Chiral two-photon Rabi model with a cross-Kerr term: bounds on ⟨b†b⟩

A doublet (σz = ±1, σ₊ = σ₋† = |↑⟩⟨↓|) couples to untruncated oscillators a and b. In units of a's quantum,
H = a†a + b†b + 0.25σz + 0.25a†a b†b + 0.2(a²σ₊ + a†²σ₋) + 0.2(b†²σ₊ + b²σ₋).
Enclose ⟨b†b⟩ in the lowest of the states that H connects to |0,0,↑⟩ (no quanta in a, none in b).

Bounds are rounded outwards (lower ones down, upper ones up), and pivots are rounded down. Widths come from the printed numbers.

b²σ₋ annihilates |0,0,↑⟩, and a†²σ₋ and b†²σ₊ alternately generate |0,0,↑⟩, |2,0,↓⟩, |2,2,↑⟩, |4,2,↓⟩, |4,4,↑⟩, …. In this chain d(n) = ⟨n|H|n⟩ and β(n) = ⟨n−1|H|n⟩², counting sites from 0.
|2j,2j,↑⟩: d(2j) = 2j + 2j + 0.25 + 0.25(2j)² = j² + 4j + 0.25, β(2j) = 0.04(2j)(2j−1).
|2j+2,2j,↓⟩: d(2j+1) = (2j+2) + 2j − 0.25 + 0.25(2j+2)(2j) = j² + 5j + 1.75, β(2j+1) = 0.04(2j+2)(2j+1).
Thus d = 0.25, 1.75, 5.25, 7.75, 12.25, 15.75, 21.25, 25.75, … and β = 0, 0.08, 0.08, 0.48, 0.48, 1.2, 1.2, 2.24, ….

The lowest state is a trial state for H + εb†b, whose lowest level therefore obeys E(ε) ≤ E(0) + ε⟨b†b⟩. So E(0) is needed from above, and E(±ε) from below. The state ψ = (100, −18, 1) has Σψ² = 10325 and Σdψ² = 2500 + 567 + 5.25 = 3072.25, and the links subtract 2(1800√0.08 + 18√0.08) ≥ 1028.4, so ⟨H⟩ ≤ (3072.25 − 1028.4)/10325 ≤ 0.198. Its own value of b†b, (2)/10325 ≈ 1.94e-4, is no bound.

For ε = 0.05, d(2j) = j² + 4.1j + 0.25 and d(2j+1) = j² + 5.1j + 1.75. For any weight q > 0, a link can lower the energy by at most qψ(n)² + (β/q)ψ(n−1)², by a completed square. So H ≥ diag R, with R(n) = d(n) − q(n) − β(n+1)/q(n+1) and q(0) = 0. The weights q(2j) = 1.6(2j) and q(2j+1) = 1.6(2j+2) give
R(2j) = j² + 4.1j + 0.25 − 1.6(2j) − 0.025(2j+1) = j² + 0.85j + 0.225,
R(2j+1) = j² + 5.1j + 1.75 − 1.6(2j+2) − 0.025(2j+1) = j² + 1.85j − 1.475.
Beyond site 3, R(n) ≥ R(4) = 5.925 ≥ x = 0.1978, so there the pivots of H − x, eliminated inwards by p(n) = d(n) − x − β(n+1)/p(n+1), are at least q(n). From q(4) = 6.4, rounding down:
p(3): 7.6522 − 0.48/6.4 → 7.5772
p(2): 5.1522 − 0.48/7.5772 → 5.0888
p(1): 1.5522 − 0.08/5.0888 → 1.5364
p(0): 0.0522 − 0.08/1.5364 → 0.0001
All are positive, so E(0.05) ≥ 0.1978.

For ε = −0.05, d(2j) = j² + 3.9j + 0.25 and d(2j+1) = j² + 4.9j + 1.75. The same q gives R(2j) = j² + 0.65j + 0.225 and R(2j+1) = j² + 1.65j − 1.475. Beyond site 3, R(n) ≥ R(4) = 5.525 ≥ x = 0.1978, and from q(4) = 6.4:
p(3): 7.4522 − 0.48/6.4 → 7.3772
p(2): 4.9522 − 0.48/7.3772 → 4.8871
p(1): 1.5522 − 0.08/4.8871 → 1.5358
p(0): 0.0522 − 0.08/1.5358 → 0.0001
So E(−0.05) ≥ 0.1978.

Hence ⟨b†b⟩ ≥ (0.1978 − 0.198)/0.05 = −0.004 (which is trivial) and ⟨b†b⟩ ≤ (0.198 − 0.1978)/0.05 = 0.004. With more digits in the energies, and ⟨b†b⟩ ≈ 2.13e-4 as the scale:
last site kept | ε | lower | upper | width/⟨b†b⟩
1 | ±0.1 | −0.009 | 0.009 | 85
1 | ±0.01 | −0.09 | 0.09 | 845
1 | ±0.001 | −0.82 | 0.82 | 7700
3 | ±0.1 | 0.000203 | 0.000223 | 0.094
3 | ±0.01 | 0.000205 | 0.000221 | 0.075
3 | ±0.001 | 0.00014 | 0.00029 | 0.70
5 | ±0.1 | 0.000204 | 0.000222 | 0.085
5 | ±0.01 | 0.0002117 | 0.0002136 | 0.0089
5 | ±0.001 | 0.00021250 | 0.00021280 | 0.0014

The curvature −E″(0) ≈ 1.7e-4 adds about 1.7e-4|ε| to the width at small ε, while errors in the energies are divided by |ε|. From the row with last site 5 and ε = ±0.001, 0.00021250 ≤ ⟨b†b⟩ ≤ 0.00021280.